Free energy of the Ising model with couplings of both signs on the NiAs net with two types of bond

The infinite NiAs net has sites A, B, C and D in each cell (x,y,z). With a bare letter meaning cell 0, the bonds of type 1 are the translates of A–B, A–B(1,0,0), A–B(0,1,0), A–D(0,0,−1), A–D(1,0,−1) and A–D(0,1,−1); those of type 2 are the translates of B–C, B–C(1,0,0), B–C(0,1,0), C–D, C–D(−1,0,0) and C–D(0,−1,0). Each site has a spin + or −, and δᵢⱼ is 1 for equal spins and 0 otherwise. The Boltzmann weight has a factor (5/6)^δᵢⱼ for each bond of type 1 and (3/2)^δᵢⱼ for each bond of type 2. Up to a shift of the energy's zero, that is H = −ΣJσᵢσⱼ with βJ₁ = −0.091 and βJ₂ = 0.203. Z sums these weights on a box of N sites with free boundaries. Bound p = lim (ln Z)/N, which is −βf per site.

Bounds are rounded outwards (lower ones down, upper ones up), and the gaps between them come from the printed numbers.

The best product state found is uniform. By Gibbs–Bogoliubov, p is at least any state's entropy plus its mean log weight, here ln 2 + (3/4) ln(5/6) + (3/4) ln(3/2), so p ≥ 0.8605.

Order the sites by z, then y, then x, then letter, and write the weight as a product of one factor W per site, which depends on that site and on a few earlier ones, its shield. Summing over the last site turns its W into a number R(shield), and so on backwards, so each site multiplies Z by between min R and max R. Moving a positive factor from some sites in one W to their translates in another leaves p unchanged, and can make R more even. Each site is numbered 0, and its shield 1, 2, … is the first k of its list, but always includes those before the semicolon, with which it interacts.
A: D(0,1,−1), D(1,0,−1), D(0,0,−1); A(−1,0,0), A(1,−1,0), A(0,−1,0), D(1,−1,0), B(1,−1,0), D(−1,0,0), B(−1,0,0)
B: A, A(−1,0,0), A(0,−1,0); D(−1,0,0), D(1,−1,0), B(−1,0,0), B(1,−1,0), D(0,−1,0), B(0,−1,0), A(1,−1,0)
C: B, D(−1,0,0), B(−1,0,0), D(0,−1,0), B(0,−1,0); D(1,−1,0), B(1,−1,0), A, A(−1,0,0), A(1,−1,0)
D: C; B, D(1,−1,0), B(1,−1,0), D(−1,0,0), D(0,−1,0), A, A(−1,0,0), A(1,−1,0), D(2,−1,0)
Shield states are listed up to reversing all spins.

With nothing moved, only the sites that interact with site 0 matter.
A: W = (5/6)^(δ₀₁ + δ₀₂ + δ₀₃), so R(+++) = 125/216 + 1 = 341/216, R(++−) = R(+−+) = R(+−−) = 25/36 + 5/6 = 55/36.
B: W = (5/6)^(δ₀₁ + δ₀₂ + δ₀₃), so R(+++) = 125/216 + 1 = 341/216, R(++−) = R(+−+) = R(+−−) = 25/36 + 5/6 = 55/36.
C: W = (3/2)^(δ₀₁ + δ₀₂ + δ₀₃ + δ₀₄ + δ₀₅), so R(+++++) = 243/32 + 1 = 275/32, R(++++−) = R(+++−+) = R(++−++) = R(+−+++) = R(+−−−−) = 81/16 + 3/2 = 105/16, and otherwise R = 45/8.
D: W = (3/2)^δ₀₁, and R = 3/2 + 1 = 5/2 always.
Hence 55/36 × 55/36 × 45/8 × 5/2 ≤ e^(4p) ≤ 341/216 × 341/216 × 275/32 × 5/2, and 0.872 ≤ p ≤ 0.996.

At k = 3, move factors from 2,3 of C to 0,2 of D; 2,4 of C to 0,3 of D and 4,5 of C to 0,2 of D.
A: W = (5/6)^(δ₀₁ + δ₀₂ + δ₀₃), so R(+++) = 125/216 + 1 = 341/216, R(++−) = R(+−+) = R(+−−) = 25/36 + 5/6 = 55/36.
B: W = (5/6)^(δ₀₁ + δ₀₂ + δ₀₃), so R(+++) = 125/216 + 1 = 341/216, R(++−) = R(+−+) = R(+−−) = 25/36 + 5/6 = 55/36.
C: W = (3/2)^(δ₀₁ + δ₀₂ + δ₀₃ + δ₀₄ + δ₀₅) · (6/7)^(δ₂₃ + δ₂₄ + δ₄₅), so R(+++++) = 4.782 + 0.630 = 5.412, R(+++−+) = R(++−−+) = R(+−+++) = R(+−++−) = 4.339 + 1.286 = 5.625, R(+++−−) = R(+−+−−) = R(+−−++) = R(+−−−+) = R(+−−−−) = 2.480 + 1.653 = 4.133, and otherwise R = 4.821.
D: W = (3/2)^δ₀₁ · (7/6)^(2δ₀₂ + δ₀₃), so R(+++) = 343/144 + 1 = 487/144, R(++−) = 49/24 + 7/6 = 77/24, R(+−+) = 7/4 + 49/36 = 28/9, R(+−−) = 3/2 + 343/216 = 667/216.
Hence, rounding outwards, 55/36 × 55/36 × 4.132 × 667/216 ≤ e^(4p) ≤ 341/216 × 341/216 × 5.625 × 487/144, and 0.848 ≤ p ≤ 0.965.

Next, arbitrary moved factors are optimized for each side separately, the lower one by a local search. The upper bound is then the Markov entropy decomposition, which replaces the entropy per site by that of a site given its shield. Gaps are relative to Δ = p − 0.8605, the gain over uniformly random states, which is 0.0393 at the midpoint of the best bounds.
k | shield states | p ≥ | p ≤ | gap/Δ | time
1 | 25 | 0.872 | 0.996 | 316% | 0.06 s
2 | 26 | 0.872 | 0.954 | 209% | 0.06 s
3 | 28 | 0.872 | 0.951 | 201% | 0.06 s
4 | 40 | 0.872 | 0.941 | 176% | 0.07 s
6 | 128 | 0.879 | 0.922 | 109% | 0.1 s
8 | 512 | 0.885 | 0.914 | 74% | 0.3 s
10 | 2,048 | 0.8951 | 0.9045 | 24% | 2 s

The Bethe approximation, 0.8973, is not excluded by the bounds. At k = 8, the upper bound is 0.996 with nothing moved, no better with one-site factors, 0.915 with pairs, no better with triples and 0.914 with four-site factors, as with all factors.

The local distribution that attains the k = 10 upper bound has, uncertified, ⟨δᵢⱼ⟩ = 0.427 on type 1 and ⟨δᵢⱼ⟩ = 0.633 on type 2, against 0.500 and 0.500 in the product state. With the weight (3/2)^(δᵢⱼ) changed to w^(δᵢⱼ), the bounds on p are these.
w | product state ≥ | k = 8 ≥ | k = 8 ≤
8/7 | 0.656 | 0.6643 | 0.6683
5/4 | 0.723 | 0.7352 | 0.7443
4/3 | 0.772 | 0.787 | 0.802
3/2 | 0.860 | 0.885 | 0.914
5/3 | 0.950 | 0.980 | 1.022
2 | 1.166 | 1.179 | 1.224
3 | 1.734 | 1.735 | 1.750